LiB⁷⁺ at a bond length of 0.6, lowest π state: bounding the mean distance from the nucleus of charge 5 from both sides by a moment bootstrap

An electron moves around two fixed nuclei on the z axis: A, of charge 5, at z = −0.3, and B, of charge 3, at z = 0.3. The boron nucleus is A, not B. The electron's distances are a from A and b from B. E is the lowest level with angular momentum 1 about the z axis. In atomic units, without the constant Coulomb energy between A and B,
  H = −∇²/2 + V, with V = −5/a − 3/b.
Take it as known from a trial state that E ≤ −6.6685. The trial state's other means are not bounds, however. The task is to bound the mean distance from the nucleus of charge 5 in the exact state, without a basis set.

Use the prolate spheroidal coordinates λ = 5(a + b)/3 and μ = 5(a − b)/3, and let p = λ² − μ², so that λ ≥ 1, −1 ≤ μ ≤ 1 and V = 20μ/(3p) − 80λ/(3p). The lowest state is unique and has no nodes beyond those that its symmetry forces, so it is χ times a function of λ and μ, where χ = x + iy. As ∇²χ = 0, ∇²(χf) = χΔf, where Δf = ∇²f + 2∇χ·∇f/χ. Then
  |∇λ|² = 100(λ² − 1)/(9p), |∇μ|² = 100(1 − μ²)/(9p), ∇λ·∇μ = 0, Δλ = 400λ/(9p), Δμ = −400μ/(9p).
The quantity to bound is the mean of O = 3λ/10 + 3μ/10. In the trial state, which comes from a large variational calculation, this mean is about 0.786 (computed).

Let ψ be the lowest state, ⟨X⟩ the mean of X with weight |ψ|², and g = ∇ ln(ψ/χ). For any function f, ⟨f(H − E)⟩ = 0, which after integrating by parts reads
  ⟨f|g|²/2 + f(V − E) − Δf/4⟩ = 0.
For any vector field Y, integrating by parts gives
  ⟨Y·g + div Y/2⟩ = 0,
where div includes the weight |χ|², so that div(h∇v) = ∇h·∇v + hΔv. Here Y and ∇f must stay bounded near the charges, have no jumps, and grow at most like a power, so that no boundary term is left. The bootstrap keeps a few of these identities, forgets that they come from a wave function, and allows any probability distribution of the configuration and of g that satisfies them. The bound is the most extreme mean of any allowed distribution. An identity that this distribution already satisfies can't improve it alone. One that it violates may not either, if other distributions tie with it. To prove a bound, add the identities with multipliers, so that f and Y become sums. Completing the square in g gives
  ⟨f(V − E) − Δf/4 + div Y/2 − |Y|²/(2f)⟩ ≤ 0, provided that f ≥ 0.
As f ≥ 0, this stays true with E raised to −6.6685. Call the function in these brackets U. Then if O + U ≥ C everywhere, ⟨O⟩ ≥ C, and if O − U ≤ C everywhere, ⟨O⟩ ≤ C. “Proved” means that this was verified rigorously for all configurations by Bernstein subdivision. Proved bounds are rounded outwards. Limits are for ε → 0⁺, and a vanishing probability can still add to a mean that is large there. The distributions are rounded, so they meet even the kept identities only to within about 3% of their terms.

Each round scans a list of 26 simple identities for single additions, taking each f with its matching Y. It also looks for groups, by adding all the identities up to some degree and, if they gain, dropping the least useful in turn. It sets aside additions that gain too little, are numerically doubtful, or would bring more than 6 new identities or 14 in all. Of the rest it keeps the one with the largest estimate of ln(old gap/new gap)/(n + 1), even if another has a better bound. Here n is the number of identities added, and the gap is to the trial state's mean of O. Any other additions shown are picked afterwards, and only if their bounds are worse and don't nearly tie. The tests on the distributions also come afterwards, and play no part in the choice.

First the lower bound. Start with (1) and (2):
  (1) f = 1: ⟨|g|²⟩/2 + 20⟨μ/p⟩/3 − 80⟨λ/p⟩/3 − E = 0.
  (2) Y = ∇λ: ⟨∇λ·g⟩ + 200⟨λ/p⟩/9 = 0.
With f = 0.009 and Y = 0.02∇λ, ⟨O⟩ ≥ 0.16 is proved.
The allowed distribution with the smallest ⟨O⟩ is about this one (computed), which no wave function has:
  probability 1 at λ = 1.54, μ = −1 (on the axis, 0.16 from A), with g = −2.22∇λ

Round 1. Some of the candidate identities, tested on this distribution with E = −6.6685:
  (3) Y = ∇μ: ⟨∇μ·g⟩ − 200⟨μ/p⟩/9 = 0.
    Here the left side is 0 + 16.2 ≈ 16.2.
  (4) f = λ: ⟨λ|g|²⟩/2 − 100⟨λ/p⟩/9 − 80⟨λ²/p⟩/3 + 20⟨λμ/p⟩/3 − E⟨λ⟩ = 0.
    Here the left side is 42.2 − 12.5 − 46.1 − 7.5 + 10.3 ≈ −13.6.
  (5) Y = λ∇λ: ⟨λ∇λ·g⟩ + 250⟨λ²/p⟩/9 − 50⟨1/p⟩/9 = 0.
    Here the left side is −38.0 + 48.0 − 4.1 ≈ 5.9.
  (6) Y = μ∇μ: ⟨μ∇μ·g⟩ + 50⟨1/p⟩/9 − 250⟨μ²/p⟩/9 = 0.
    Here the left side is 0 + 4.1 − 20.3 ≈ −16.2.
  (7) Y = λ∇μ: ⟨λ∇μ·g⟩ − 200⟨λμ/p⟩/9 = 0.
    Here the left side is 0 + 25.0 ≈ 25.0.
  (8) Y = μ∇λ: ⟨μ∇λ·g⟩ + 200⟨λμ/p⟩/9 = 0.
    Here the left side is 24.7 − 25.0 ≈ −0.3.
Adding identities to those kept so far would give (computed):
  (3): ⟨O⟩ ≥ 0.36
  (4) and (5): ⟨O⟩ ≥ 0.20
  (6): ⟨O⟩ ≥ 0.41
  (6) and (7): ⟨O⟩ ≥ 0.57
  (8): no gain (meaning under about 1% of what is left to gain)
  (7): ⟨O⟩ ≥ 0.48
Keep (6) and (7). With f = 0.3 and Y = 0.35∇λ + (0.07λ − 0.07μ)∇μ, ⟨O⟩ ≥ 0.56 is proved.
The allowed distribution with the smallest ⟨O⟩ is about this one (computed), which no wave function has:
  probability 0.89 at λ = 2.15, μ = −0.41 (0.52 from A), with g = −1.17∇λ − 0.597∇μ
  probability 0.11 at λ = 2.2, μ = 1 (on the axis, 0.36 from B), with g = −1.17∇λ − 0.28∇μ

Round 2. Some of the candidate identities, tested on this distribution with E = −6.6685:
  (9) f = μ: ⟨μ|g|²⟩/2 + 100⟨μ/p⟩/9 − 80⟨λμ/p⟩/3 + 20⟨μ²/p⟩/3 − E⟨μ⟩ = 0.
    Here the left side is −1.56 − 0.59 + 3.02 + 0.41 − 1.70 ≈ −0.42.
  (4) as above.
    Here the left side is 14.4 − 5.5 − 28.3 − 0.8 + 14.4 ≈ −5.8.
  (5) as above.
    Here the left side is −23.4 + 29.5 − 1.3 ≈ 4.8.
  (3) as above.
    Here the left side is −1.10 + 1.18 ≈ 0.08.
  (8) as above.
    Here the left side is 2.43 − 2.51 ≈ −0.08.
Adding identities to those kept so far would give (computed):
  (3): no gain
  (4), (5), (8) and (9): ⟨O⟩ ≥ 0.683
  (8): no gain
Keep (4), (5), (8) and (9). Leaving one of them out would give, for example (computed):
  (4), (5) and (9) alone: ⟨O⟩ ≥ 0.648
  (4), (8) and (9) alone: ⟨O⟩ ≥ 0.606
With f = 0.354 + 0.0368λ − 0.1μ and Y = (0.38 + 0.06λ − 0.1μ)∇λ + (0.07λ − 0.12μ)∇μ, ⟨O⟩ ≥ 0.677 is proved.
The allowed distribution with the smallest ⟨O⟩ is about this one (computed), which no wave function has:
  probability 0.543 at λ = 2.2, μ = −0.54 (0.50 from A), with g = −1.16∇λ − 0.447∇μ
  probability 0.25 at λ = 2.1, μ = 0.35 (0.53 from B), with g = −1.19∇λ − 0.26∇μ
  probability 0.17 at λ = 2.1, μ = 0.26 (0.55 from B), with g = −1.18∇λ − 0.29∇μ
  probability 0.025 at λ = 2.5, μ = 1 (on the axis, 0.45 from B), with g = −1.24∇λ − 0.16∇μ
  probability 0.012 at λ = 2.24, μ = −0.66 (0.47 from A), with g = −1.16∇λ − 0.47∇μ
  probability 0.25ε at λ = 1/ε + 1, μ = 1 (far away, on the axis, on the side of B), with g = −1.63∇λ − 1.9∇μ

Round 3. Some of the candidate identities, tested on this distribution with E = −6.6685:
  (10) f = λ²: ⟨λ²|g|²⟩/2 + 50⟨1/p⟩/9 − 250⟨λ²/p⟩/9 − 80⟨λ³/p⟩/3 + 20⟨λ²μ/p⟩/3 − E⟨λ²⟩ = 0.
    Here the left side tends to +∞.
  (3) as above.
    Here the left side is −0.693 + 0.685 ≈ −0.008.
  (11) Y = λ²∇λ: ⟨λ²∇λ·g⟩ + 100⟨λ³/p⟩/3 − 100⟨λ/p⟩/9 = 0.
    Here the left side tends to −∞.
  (12) f = λμ: ⟨λμ|g|²⟩/2 + 20⟨λμ²/p⟩/3 − 80⟨λ²μ/p⟩/3 − E⟨λμ⟩ = 0.
    Here the left side is 1.66 + 0.74 + 4.16 − 0.49 ≈ 6.07.
  (13) Y = λμ∇λ: ⟨λμ∇λ·g⟩ + 250⟨λ²μ/p⟩/9 − 50⟨μ/p⟩/9 = 0.
    Here the left side is −1.06 − 4.33 + 0.17 ≈ −5.22.
Adding identities to those kept so far would give (computed):
  (3): ⟨O⟩ ≥ 0.684
  (10) and (11): ⟨O⟩ ≥ 0.731
  (12) and (13): no gain
  (13): no gain
Keep (10) and (11). Leaving one of them out would give, for example (computed):
  (10) alone: ⟨O⟩ ≥ 0.729
With f = 0.4352 − 0.029λ − 0.136μ + 0.001λ² and Y = (0.41 + 0.007λ − 0.14μ − 0.001λ²)∇λ + (0.053λ − 0.126μ)∇μ, ⟨O⟩ ≥ 0.728 is proved.
The allowed distribution with the smallest ⟨O⟩ is about this one (computed), which no wave function has:
  probability 0.651 at λ = 1.98, μ = 0.06 (0.58 from B), with g = −1.1∇λ − 0.26∇μ
  probability 0.33 at λ = 3.7, μ = −0.4 (0.99 from A), with g = −1.21∇λ − 0.622∇μ
  probability 0.019 at λ = 1.2, μ = −1 (on the axis, 0.060 from A), with g = −1.04∇λ − 0.353∇μ

Round 4. Some of the candidate identities, tested on this distribution with E = −6.6685:
  (14) Y = μ²∇λ: ⟨μ²∇λ·g⟩ + 200⟨λμ²/p⟩/9 = 0.
    Here the left side is −0.91 + 1.50 ≈ 0.59.
  (3) as above.
    Here the left side is −0.620 + 0.955 ≈ 0.335.
  (13) as above.
    Here the left side is 5.72 − 4.35 + 0.24 ≈ 1.61.
  (15) Y = λ²∇μ: ⟨λ²∇μ·g⟩ − 200⟨λ²μ/p⟩/9 = 0.
    Here the left side is −3.81 + 3.48 ≈ −0.33.
Adding identities to those kept so far would give (computed):
  (14): ⟨O⟩ ≥ 0.732
  (3): ⟨O⟩ ≥ 0.758
  (13): ⟨O⟩ ≥ 0.735
  (15): ⟨O⟩ ≥ 0.732
Keep (3). With f = 0.91 − 0.1λ − 0.152μ + 0.004λ² and Y = (0.8306 − 0.04λ − 0.14μ − 0.0009λ²)∇λ + (0.2 + 0.01λ − 0.198μ)∇μ, ⟨O⟩ ≥ 0.756 is proved.

Now the upper bound. Start with (1) and (2).
No bound is found with these alone, so the search first adds (4) and (6).
With f = 0.184 + 0.045λ and Y = 0.27∇λ − 0.11μ∇μ, ⟨O⟩ ≤ 0.987 is proved.
The allowed distribution with the largest ⟨O⟩ is about this one (computed), which no wave function has:
  probability 0.61 at λ = 3.17, μ = 0.42 (0.83 from B), with g = −0.827∇λ + 0.14∇μ
  probability 0.39 at λ = 2.11, μ = −0.51 (0.48 from A), with g = −0.968∇λ − 0.2∇μ
  probability 0.46ε at λ = 1/ε + 1, μ = 1 (far away, on the axis, on the side of B), with g = 0

Round 1. Some of the candidate identities, tested on this distribution with E = −6.6685:
  (9) as above.
    Here the left side is 0.034 − 0.239 + 0.476 + 0.234 + 0.382 ≈ 0.887.
  (5) as above.
    Here the left side is −23.6 + 28.8 − 0.9 ≈ 4.3.
  (3) as above.
    Here the left side is −0.074 + 0.478 ≈ 0.404.
  (8) as above.
    Here the left side is −0.396 − 0.397 ≈ −0.793.
Adding identities to those kept so far would give (computed):
  (5) and (9): ⟨O⟩ ≤ 0.843
  (3): ⟨O⟩ ≤ 0.974
  (8): ⟨O⟩ ≤ 0.970
  (8) and (9): ⟨O⟩ ≤ 0.966
Keep (5) and (9). Leaving one of them out would give, for example (computed):
  (5) alone: ⟨O⟩ ≤ 0.896
  (9) alone: ⟨O⟩ ≤ 0.966
With f = −0.018 + 0.093λ + 0.03μ and Y = (0.035 + 0.07λ)∇λ − 0.06μ∇μ, ⟨O⟩ ≤ 0.845 is proved.
The allowed distribution with the largest ⟨O⟩ is about this one (computed), which no wave function has:
  probability 0.48 at λ = 1.74, μ = −0.1 (0.49 from A), with g = −1.11∇λ − 0.043∇μ
  probability 0.28 at λ = 3.5, μ = −1 (on the axis, 0.75 from A), with g = −1.01∇λ − 0.22∇μ
  probability 0.24 at λ = 4.45, μ = 1 (on the axis, 1.0 from B), with g = −0.814∇λ + 0.14∇μ

Round 2. Some of the candidate identities, tested on this distribution with E = −6.6685:
  (16) Y = λμ∇μ: ⟨λμ∇μ·g⟩ + 50⟨λ/p⟩/9 − 250⟨λμ²/p⟩/9 = 0.
    Here the left side is 0.01 + 2.34 − 4.07 ≈ −1.72.
  (13) as above.
    Here the left side is 2.03 − 2.79 + 0.16 ≈ −0.60.
  (7) as above.
    Here the left side is −0.13 + 1.29 ≈ 1.16.
  (3) as above.
    Here the left side is −0.075 + 0.623 ≈ 0.548.
Adding identities to those kept so far would give (computed):
  (16): ⟨O⟩ ≤ 0.823
  (13): ⟨O⟩ ≤ 0.842
  (7): ⟨O⟩ ≤ 0.833
  (3): ⟨O⟩ ≤ 0.828
Keep (16). With f = −0.031 + 0.1λ + 0.028μ and Y = (0.018 + 0.08λ)∇λ + (−0.02μ − 0.015λμ)∇μ, ⟨O⟩ ≤ 0.824 is proved.
The allowed distribution with the largest ⟨O⟩ is about this one (computed), which no wave function has:
  probability 0.606 at λ = 3.52, μ = 0.1 (1.0 from B), with g = −0.925∇λ + 0.022∇μ
  probability 0.32 at λ = 2.1, μ = −0.7 (0.42 from A), with g = −1.17∇λ − 0.23∇μ
  probability 0.074 at λ = 1, μ = 0.24 (between A and B, 0.23 from B), with g = −1.29∇λ + 0.11∇μ

Round 3. Some of the candidate identities, tested on this distribution with E = −6.6685:
  (7) as above.
    Here the left side is −0.09 + 1.86 ≈ 1.77.
  (3) as above.
    Here the left side is −0.004 + 0.742 ≈ 0.738.
  (8) as above.
    Here the left side is 1.96 − 1.86 ≈ 0.10.
Adding identities to those kept so far would give (computed):
  (7): ⟨O⟩ ≤ 0.808
  (3): ⟨O⟩ ≤ 0.812
  (8): ⟨O⟩ ≤ 0.823
Keep (7). With f = 0.005 + 0.1346λ + 0.03μ and Y = (0.064 + 0.12λ)∇λ + (0.02λ − 0.022μ − 0.024λμ)∇μ, ⟨O⟩ ≤ 0.809 is proved.
The allowed distribution with the largest ⟨O⟩ is about this one (computed), which no wave function has:
  probability 0.289 at λ = 1.66, μ = −0.5 (0.35 from A), with g = −1.23∇λ − 0.3∇μ
  probability 0.28 at λ = 2.49, μ = 0.46 (0.61 from B), with g = −1.02∇λ − 0.034∇μ
  probability 0.24 at λ = 4.75, μ = −0.48 (1.3 from A), with g = −1.01∇λ − 0.25∇μ
  probability 0.16 at λ = 2.27, μ = 0.43 (0.55 from B), with g = −1.04∇λ − 0.039∇μ
  probability 0.031 at λ = 1.8, μ = 0.37 (0.43 from B), with g = −1.08∇λ − 0.046∇μ

Round 4. Some of the candidate identities, tested on this distribution with E = −6.6685:
  (8) as above.
    Here the left side is 0.600 − 0.635 ≈ −0.035.
  (3) as above.
    Here the left side is −0.341 + 0.528 ≈ 0.187.
  (17) Y = μ²∇μ: ⟨μ²∇μ·g⟩ + 100⟨μ/p⟩/9 − 100⟨μ³/p⟩/3 = 0.
    Here the left side is −0.083 − 0.264 + 0.266 ≈ −0.081.
  (13) as above.
    Here the left side is 3.38 − 1.63 + 0.13 ≈ 1.88.
Adding identities to those kept so far would give (computed):
  (8): no gain
  (3), (8) and (17): ⟨O⟩ ≤ 0.7999
  (13): ⟨O⟩ ≤ 0.8077
  (3): ⟨O⟩ ≤ 0.8071
Keep (3), (8) and (17). Leaving one of them out would give, for example (computed):
  (3) and (17) alone: ⟨O⟩ ≤ 0.8070
  (3) and (8) alone: ⟨O⟩ ≤ 0.8062
With f = 0.0399 + 0.12806λ + 0.0985μ and Y = (0.0975 + 0.113λ + 0.08μ)∇λ + (0.08 + 0.002λ − 0.009μ − 0.022λμ − 0.017μ²)∇μ, ⟨O⟩ ≤ 0.8006 is proved.

Together, 0.756 ≤ ⟨O⟩ ≤ 0.8006.